Freezing one spin at a time: a lower bound for a six-site cluster with eight bonds in the attractive Hubbard model

The six sites have one orbital each, and the eight bonds are 1–2–3–4, 5–6, 1–3, 1–4, 1–5 and 2–4. The Hamiltonian is H = −t Σ hᵢⱼ + U Σ nᵢ↑nᵢ↓, where hᵢⱼ = Σσ (c†ᵢσ cⱼσ + h.c.) hops along a bond. Here t = 1 and U = −4, so energies are in units of t.

We bound E₀, the lowest energy of this finite lattice model with eight electrons, from below using only 6×6 matrices.

Bounds are rounded outwards (lower ones down, upper ones up, after a tiny safety margin that can shift even round values), unless marked “about”. Gaps and percentages come from the printed numbers.

The one-electron levels are −3.097, −1.117, 0.509, 1 (twice) and 1.704, so eight free electrons leave an open shell, with two in the two orbitals at 1. Minimizing the one-body part and the interaction separately gives about −21.41. From above, the best determinant found gives −18.2353 and a numerical eigenvector of spin 0 over 225 determinants gives E₀ ≤ −18.9087, a correlation energy of 0.6734.

Every multiplet has a state with four electrons of each spin. Write H = H↑ + H↓, where H↑ has the up spins' one-body terms and half of the interaction. The down electrons don't move in H↑ (a Falicov–Kimball model), so its minimum is found by freezing them on four sites, lowering those by 2, and filling the lowest four levels. H↓ has the same minimum. There are 15 patterns, in 7 symmetry classes, and all were bounded in interval arithmetic in <0.01 s. A bond is cut if just one of its ends holds a frozen electron.

frozen on | equivalent patterns | bonds cut | moving electrons there | energy ≥
{2, 3, 5, 6} | 3 | 5 | 3.63 | −9.5705
{1, 2, 3, 6} | 3 | 5 | 3.62 | −9.4358
{1, 2, 5, 6} | 3 | 4 | 3.63 | −9.3316
{2, 3, 4, 5} | 1 | 5 | 3.71 | −9.2948
{1, 2, 3, 5} | 3 | 4 | 3.63 | −9.1572
{2, 3, 4, 6} | 1 | 4 | 3.69 | −9.1253
{1, 2, 3, 4} | 1 | 1 | 3.55 | −8.7148

With {2, 3, 5, 6} frozen, the filled levels are −4.317, −3.059, −1.194 and −1, and the next is 0.370. No pattern cuts more than its five bonds. Before rounding, the filled levels add up to the table's first energy, so E₀ ≥ 2×(−9.5705) = −19.1410. That closes 91% of the distance from −21.41 to the upper bound and leaves 34% of the correlation energy.

Nothing yet makes the frozen and the moving electrons share one density, as the two spins do at Sᶻ = 0 in any multiplet. Adding Σ wᵢ(nᵢ↑ − nᵢ↓) to H↑ and subtracting it from H↓ leaves H unchanged, and keeps the halves mirror images. A moving electron now pays wᵢ and a frozen one −wᵢ. The table gives mean densities per spin and site for the pattern above, each rounded on its own, and tuned values of w, with w₁ = 0.

equivalent sites | frozen | moving | trial state | w
1 | 0 | 0.23 | 0.40 | 0
2, 3, 4 | 2/3 | 0.63 | 0.61 | −0.5
5 | 1 | 0.88 | 0.78 | −0.42
6 | 1 | 0.99 | 0.97 | −1.07

lowest patterns now | bonds cut | filled levels' sum ≥ | Σw over the pattern | energy ≥
{1, 2, 3, 6} | 5 | −11.5386 | −2.07 | −9.4686
{2, 3, 5, 6} | 5 | −11.9585 | −2.49 | −9.4685
{1, 2, 5, 6} | 4 | −11.4577 | −1.99 | −9.4677
{1, 2, 3, 5} | 4 | −10.8859 | −1.42 | −9.4659
{2, 3, 4, 5} | 5 | −11.2369 | −1.92 | −9.3169
{1, 2, 3, 4} | 1 | −10.5426 | −1.5 | −9.0426

So E₀ ≥ 2×(−9.4686) = −18.9372, and the gap shrinks by 88%, to 4.2% of the correlation energy. For other U and electron numbers N the same steps give:

U | N | a lowest pattern at w = 0 | bonds cut | E₀ ≥ | with tuned w | E₀ ≤ (determinant)
0.5 | 8 | {1, 2, 3, 5} | 4 | −4.343 | −4.238 | −4.217
2 | 8 | {1, 2, 3, 5} | 4 | −1.221 | −0.886 | −0.713
4 | 8 | {1, 2, 3, 5} | 4 | 2.858 | 3.335 | 3.587
8 | 8 | {1, 2, 3, 5} | 4 | 10.928 | 11.479 | 11.770
16 | 8 | {1, 2, 3, 5} | 4 | 26.976 | 27.519 | 27.787
−4 | 2 | {1} | 4 | −7.752 | −7.597 | −7.147
−4 | 4 | {2, 5} | 5 | −12.746 | −12.616 | −11.855
−4 | 6 | {1, 5, 6} | 3 | −16.149 | −16.013 | −15.398
−4 | 10 | {2, 3, 4, 5, 6} | 4 | −21.961 | −21.673 | −21.420